Order of two Bloch levels at X in a simple cubic lattice with space group Pm3̄n

A particle in the infinite continuum has H = −∇² + V, with

V = 0.2 C₁ + 0.2 C₂
C₁ = cos 2x + cos 2y + cos 2z
C₂ = cos 2x cos y − cos 2x cos z + cyclic

Lengths are in units of a/2π and energies of (2πħ/a)²/2m, for a cube of side a. Reciprocal vectors G = (h, j, l) have integer entries, and |G|² = h² + j² + l².

At Bloch vector k = (1/2, 0, 0), sector A is even under (x, y, z) → (−x, y, z), and odd under (x, y, −z) and (−x, −y, −z). Sector B is even under (x, −y, z), and odd under (x, y, −z) and (−x, y, z). Bound their lowest levels, E_A and E_B, and Δ = E_B − E_A. “+ cyclic” adds the two images, under x → y → z → x, of all the terms before it in its sum.

Bounds are rounded outwards (lower ones down, upper ones up). Percentages and bounds on Δ come from the printed numbers.

Term by term V ≥ −(0.2×3 + 0.2×6) = −1.8, and subdividing the cell proves V ≥ v = −0.601.

Sector A has symmetrized waves of kinetic energy 1.25, 2.25, 3.25, …, of which 23 are needed.

function | kinetic energy t | mean square
f₁ = cos(x/2) sin z | 1.25 | 1/4
f₂ = cos(x/2) cos y sin z | 2.25 | 1/8
f₃ = cos(3x/2) sin z | 3.25 | 1/4
f₄ = cos(3x/2) cos y sin z | 4.25 | 1/8
f₅ = cos(x/2) cos 2y sin z | 5.25 | 1/8
f₆ = cos(x/2) cos y sin 2z | 5.25 | 1/8
f₇ = cos(3x/2) sin 2z | 6.25 | 1/4
f₈ = cos(5x/2) sin z | 7.25 | 1/4
f₉ = cos(3x/2) cos 2y sin z | 7.25 | 1/8
f₁₀ = cos(3x/2) cos y sin 2z | 7.25 | 1/8
f₁₁ = cos(5x/2) cos y sin z | 8.25 | 1/8
f₁₂ = cos(x/2) cos 2y sin 2z | 8.25 | 1/8
f₁₃ = cos(x/2) sin 3z | 9.25 | 1/4
f₁₄ = cos(5x/2) sin 2z | 10.25 | 1/4
f₁₅ = cos(x/2) cos 3y sin z | 10.25 | 1/8
f₁₆ = cos(x/2) cos y sin 3z | 10.25 | 1/8
f₁₇ = cos(5x/2) cos 2y sin z | 11.25 | 1/8
f₁₈ = cos(5x/2) cos y sin 2z | 11.25 | 1/8
f₁₉ = cos(3x/2) sin 3z | 11.25 | 1/4
f₂₀ = cos(3x/2) cos 3y sin z | 12.25 | 1/8
f₂₁ = cos(3x/2) cos y sin 3z | 12.25 | 1/8
f₂₂ = cos(x/2) cos 3y sin 2z | 13.25 | 1/8
f₂₃ = cos(x/2) cos 2y sin 3z | 13.25 | 1/8

C₁f₁ = −(1/2) f₁ + (1/2) f₃ + f₅ + (1/2) f₈ + (1/2) f₁₃
C₂f₁ = −(1/4) f₁ + (1/2) f₂ − (1/4) f₃ + (1/2) f₄ − (1/2) f₅ − (1/4) f₇ − (1/2) f₉ + (1/2) f₁₁ + (1/2) f₁₂ + (1/4) f₁₃ − (1/4) f₁₄ − (1/2) f₁₆ + (1/4) f₁₉
Vf₁ = −0.15 f₁ + 0.1 f₂ + 0.05 f₃ + 0.1 f₄ + 0.1 f₅ − 0.05 f₇ + 0.1 f₈ − 0.1 f₉ + 0.1 f₁₁ + 0.1 f₁₂ + 0.15 f₁₃ − 0.05 f₁₄ − 0.1 f₁₆ + 0.05 f₁₉
C₁f₂ = (1/2) f₄ + (1/2) f₁₁ + (1/2) f₁₅ + (1/2) f₁₆
C₂f₂ = (1/4) f₁ − (1/2) f₂ + (1/4) f₃ − (1/2) f₄ + (1/4) f₅ + (1/4) f₆ + (1/4) f₈ + (1/4) f₉ − (1/4) f₁₀ − (1/4) f₁₃ − (1/4) f₁₅ + (1/4) f₁₆ + (1/4) f₁₇ − (1/4) f₁₈ − (1/4) f₂₀ + (1/4) f₂₁ + (1/4) f₂₂ − (1/4) f₂₃
Vf₂ = 0.05 f₁ − 0.1 f₂ + 0.05 f₃ + 0.05 f₅ + 0.05 f₆ + 0.05 f₈ + 0.05 f₉ − 0.05 f₁₀ + 0.1 f₁₁ − 0.05 f₁₃ + 0.05 f₁₅ + 0.15 f₁₆ + 0.05 f₁₇ − 0.05 f₁₈ − 0.05 f₂₀ + 0.05 f₂₁ + 0.05 f₂₂ − 0.05 f₂₃

So f₁ has energy θ = 1.25 − 0.15 = 1.1, and squared couplings (after normalization) w₂ = 0.1²/2 = 0.005, w₃ = 0.05² = 0.0025, w₄ = 0.1²/2 = 0.005, w₅ = 0.1²/2 = 0.005, w₇ = 0.05² = 0.0025, w₈ = 0.1² = 0.01, w₉ = 0.1²/2 = 0.005, w₁₁ = 0.1²/2 = 0.005, w₁₂ = 0.1²/2 = 0.005, w₁₃ = 0.15² = 0.0225, w₁₄ = 0.05² = 0.0025, w₁₆ = 0.1²/2 = 0.005 and w₁₉ = 0.05² = 0.0025. Orthogonal to f₁ and f₂, H ≥ t + v ≥ 3.25 − 0.601 = 2.649. So E = 1.0817 is a lower bound if the Schur complement of H − E on f₁ and f₂ is nonnegative. Each other function lowers that by at most the product of its couplings over t + v − E, which leaves 1/4 × [[a, b], [b, c]], with
a = 0.0183 − 0.0025/1.5673 − 0.005/2.5673 − 0.005/3.5673 − 0.0025/4.5673 − 0.015/5.5673 − 0.01/6.5673 − 0.0225/7.5673 − 0.0075/8.5673 − 0.0025/9.5673 ≥ 0.00448
c = 0.53415 − 0.0025/1.5673 − 0.0025/3.5673 − 0.005/5.5673 − 0.005/6.5673 − 0.0025/7.5673 − 0.0125/8.5673 − 0.0025/9.5673 − 0.0025/10.5673 − 0.0025/11.5673 ≥ 0.52769
|b| = |0.05 − 0.0025/1.5673 − 0.0025/3.5673 − 0.0025/5.5673 − 0.005/6.5673 + 0.0075/7.5673 + 0.0075/8.5673| ≤ 0.04837
As a > 0 and ac ≥ b², E_A ≥ 1.0817. From above, f₁ + u f₂ has energy (1.1 + 0.1 u + 1.075 u²)/(1 + 0.5 u²), and u = −0.095 gives E_A ≤ 1.0953.

Sector B starts at t = 1.25, 2.25, 3.25, …, of which 22 are needed.

function | t | mean square
g₁ = sin(x/2) sin z | 1.25 | 1/4
g₂ = sin(x/2) cos y sin z | 2.25 | 1/8
g₃ = sin(3x/2) sin z | 3.25 | 1/4
g₄ = sin(3x/2) cos y sin z | 4.25 | 1/8
g₅ = sin(x/2) sin 2z | 4.25 | 1/4
g₆ = sin(x/2) cos 2y sin z | 5.25 | 1/8
g₇ = sin(3x/2) sin 2z | 6.25 | 1/4
g₈ = sin(5x/2) sin z | 7.25 | 1/4
g₉ = sin(3x/2) cos 2y sin z | 7.25 | 1/8
g₁₀ = sin(5x/2) cos y sin z | 8.25 | 1/8
g₁₁ = sin(x/2) cos 2y sin 2z | 8.25 | 1/8
g₁₂ = sin(x/2) sin 3z | 9.25 | 1/4
g₁₃ = sin(5x/2) sin 2z | 10.25 | 1/4
g₁₄ = sin(3x/2) cos 2y sin 2z | 10.25 | 1/8
g₁₅ = sin(x/2) cos y sin 3z | 10.25 | 1/8
g₁₆ = sin(5x/2) cos 2y sin z | 11.25 | 1/8
g₁₇ = sin(3x/2) sin 3z | 11.25 | 1/4
g₁₈ = sin(3x/2) cos y sin 3z | 12.25 | 1/8
g₁₉ = sin(7x/2) sin z | 13.25 | 1/4
g₂₀ = sin(7x/2) cos y sin z | 14.25 | 1/8
g₂₁ = sin(5x/2) sin 3z | 15.25 | 1/4
g₂₂ = sin(7x/2) sin 2z | 16.25 | 1/4

C₁g₁ = −(1/2) g₁ − (1/2) g₃ + g₆ + (1/2) g₈ + (1/2) g₁₂
C₂g₁ = (1/4) g₁ + (1/2) g₂ − (1/4) g₃ − (1/2) g₄ + (1/2) g₆ + (1/4) g₇ − (1/2) g₉ + (1/2) g₁₀ + (1/2) g₁₁ − (1/4) g₁₂ − (1/4) g₁₃ − (1/2) g₁₅ + (1/4) g₁₇
Vg₁ = −0.05 g₁ + 0.1 g₂ − 0.15 g₃ − 0.1 g₄ + 0.3 g₆ + 0.05 g₇ + 0.1 g₈ − 0.1 g₉ + 0.1 g₁₀ + 0.1 g₁₁ + 0.05 g₁₂ − 0.05 g₁₃ − 0.1 g₁₅ + 0.05 g₁₇
C₁g₃ = −(1/2) g₁ − (1/2) g₃ + g₉ + (1/2) g₁₇ + (1/2) g₁₉
C₂g₃ = −(1/4) g₁ − (1/2) g₂ + (1/2) g₄ + (1/4) g₅ − (1/2) g₆ − (1/4) g₈ + (1/4) g₁₂ + (1/2) g₁₄ − (1/2) g₁₆ − (1/2) g₁₈ + (1/2) g₂₀ + (1/4) g₂₁ − (1/4) g₂₂
Vg₃ = −0.15 g₁ − 0.1 g₂ − 0.1 g₃ + 0.1 g₄ + 0.05 g₅ − 0.1 g₆ − 0.05 g₈ + 0.2 g₉ + 0.05 g₁₂ + 0.1 g₁₄ − 0.1 g₁₆ + 0.1 g₁₇ − 0.1 g₁₈ + 0.1 g₁₉ + 0.1 g₂₀ + 0.05 g₂₁ − 0.05 g₂₂

Here θ = 1.25 − 0.05 = 1.2, and w₂ = 0.1²/2 = 0.005, w₃ = 0.15² = 0.0225, w₄ = 0.1²/2 = 0.005, w₆ = 0.3²/2 = 0.045, w₇ = 0.05² = 0.0025, w₈ = 0.1² = 0.01, w₉ = 0.1²/2 = 0.005, w₁₀ = 0.1²/2 = 0.005, w₁₁ = 0.1²/2 = 0.005, w₁₂ = 0.05² = 0.0025, w₁₃ = 0.05² = 0.0025, w₁₅ = 0.1²/2 = 0.005 and w₁₇ = 0.05² = 0.0025. Keeping g₁ and g₃, with E = 1.1597 below 2.25 − 0.601:
a = 0.0403 − 0.005/0.4893 − 0.005/2.4893 − 0.045/3.4893 − 0.0025/4.4893 − 0.015/5.4893 − 0.01/6.4893 − 0.0025/7.4893 − 0.0075/8.4893 − 0.0025/9.4893 ≥ 0.00886
c = 1.9903 − 0.005/0.4893 − 0.0075/2.4893 − 0.005/3.4893 − 0.0225/5.4893 − 0.0025/7.4893 − 0.005/8.4893 − 0.015/9.4893 − 0.005/10.4893 − 0.01/11.4893 − 0.005/12.4893 − 0.0025/13.4893 − 0.0025/14.4893 ≥ 1.96692
|b| = |−0.15 + 0.005/0.4893 + 0.005/2.4893 + 0.015/3.4893 + 0.015/5.4893 − 0.0025/7.4893 − 0.005/9.4893| ≤ 0.13161
As a > 0 and ac ≥ b², E_B ≥ 1.1597. From above, g₁ + u g₃ has energy (1.2 − 0.3 u + 3.15 u²)/(1 + u²), and u = 0.076 gives E_B ≤ 1.1886.

So far 0.0644 ≤ Δ ≤ 0.1069, which already puts A lower. Now let P project on a sector's n functions of least kinetic energy, listed above or not. Ritz's upper bound ignores the rest. Schur's lower bound keeps the couplings to them, but lowers V to −0.601 among them. Aronszajn's lowers W = V + 0.601 ≥ 0 to WP(PWP)⁻¹PW, and also bounds the second level, which Temple's inequality needs.

sector | n | Ritz (upper) | Schur | Aronszajn | Temple | (upper − best lower)/splitting | time
A | 1 | 1.100 | 1.077 | 1.078 | 0.963 | 26% | 4 ms
A | 3 | 1.095 | 1.082 | 1.082 | 1.026 | 15% | 4 ms
A | 7 | 1.0917 | 1.0824 | 1.0827 | 1.0322 | 11% | 5 ms
A | 18 | 1.08359 | 1.08333 | 1.08334 | 1.08127 | 0.29% | 6 ms
A | 41 | 1.0833573 | 1.0833536 | 1.0833537 | 1.0832878 | 0.0042% | 9 ms
A | 93 | 1.08335381 | 1.08335380 | 1.08335380 | 1.08335377 | 1.2×10⁻⁵% | 23 ms
B | 1 | 1.200 | 1.153 | 1.157 | 0.947 | 50% | 4 ms
B | 3 | 1.185 | 1.165 | 1.166 | 1.111 | 22% | 4 ms
B | 7 | 1.1738 | 1.1681 | 1.1682 | 1.1418 | 6.6% | 4 ms
B | 18 | 1.16898 | 1.16860 | 1.16860 | 1.16574 | 0.45% | 5 ms
B | 41 | 1.1686252 | 1.1686221 | 1.1686221 | 1.1685753 | 0.0036% | 9 ms
B | 93 | 1.16862224 | 1.16862222 | 1.16862222 | 1.16862216 | 2.3×10⁻⁵% | 22 ms

Hence 0.08526841 ≤ Δ ≤ 0.08526844, and A is lower. Among all the levels at this k (uncertified), E_A is shared by bands 3 and 4 and E_B is shared by bands 5 and 6.

First-order perturbation theory gives Δ = 0.1. Second order gives 1.1 − 0.005/1 − 0.0025/2 − 0.005/3 − 0.005/4 − 0.0025/5 − 0.015/6 − 0.01/7 − 0.0225/8 − 0.0075/9 − 0.0025/10 ≈ 1.08251 for A, which is provably too low, by about 0.99% of |Δ|. For B it gives 1.2 − 0.005/1 − 0.0225/2 − 0.005/3 − 0.045/4 − 0.0025/5 − 0.015/6 − 0.01/7 − 0.0025/8 − 0.0075/9 − 0.0025/10 ≈ 1.16501, which is provably too low, by about 4.2% of |Δ|.

Against E_A ≈ 1.083354, at n = 7 the Ritz value, 1.091612, is 0.008258 too high and the Schur bound, 1.082472, is 0.000882 too low. The omitted part of the state has mean kinetic energy 8.3 and mean potential 0.10 (uncertified), where the bound assumes −0.601. Giving every omitted function the least of their kinetic energies, 6.25, makes the Schur bound 1.078013, which multiplies its error by 6.1. Using the floor −1.8 instead makes the Schur bound 1.080411, which multiplies its error by 3.3.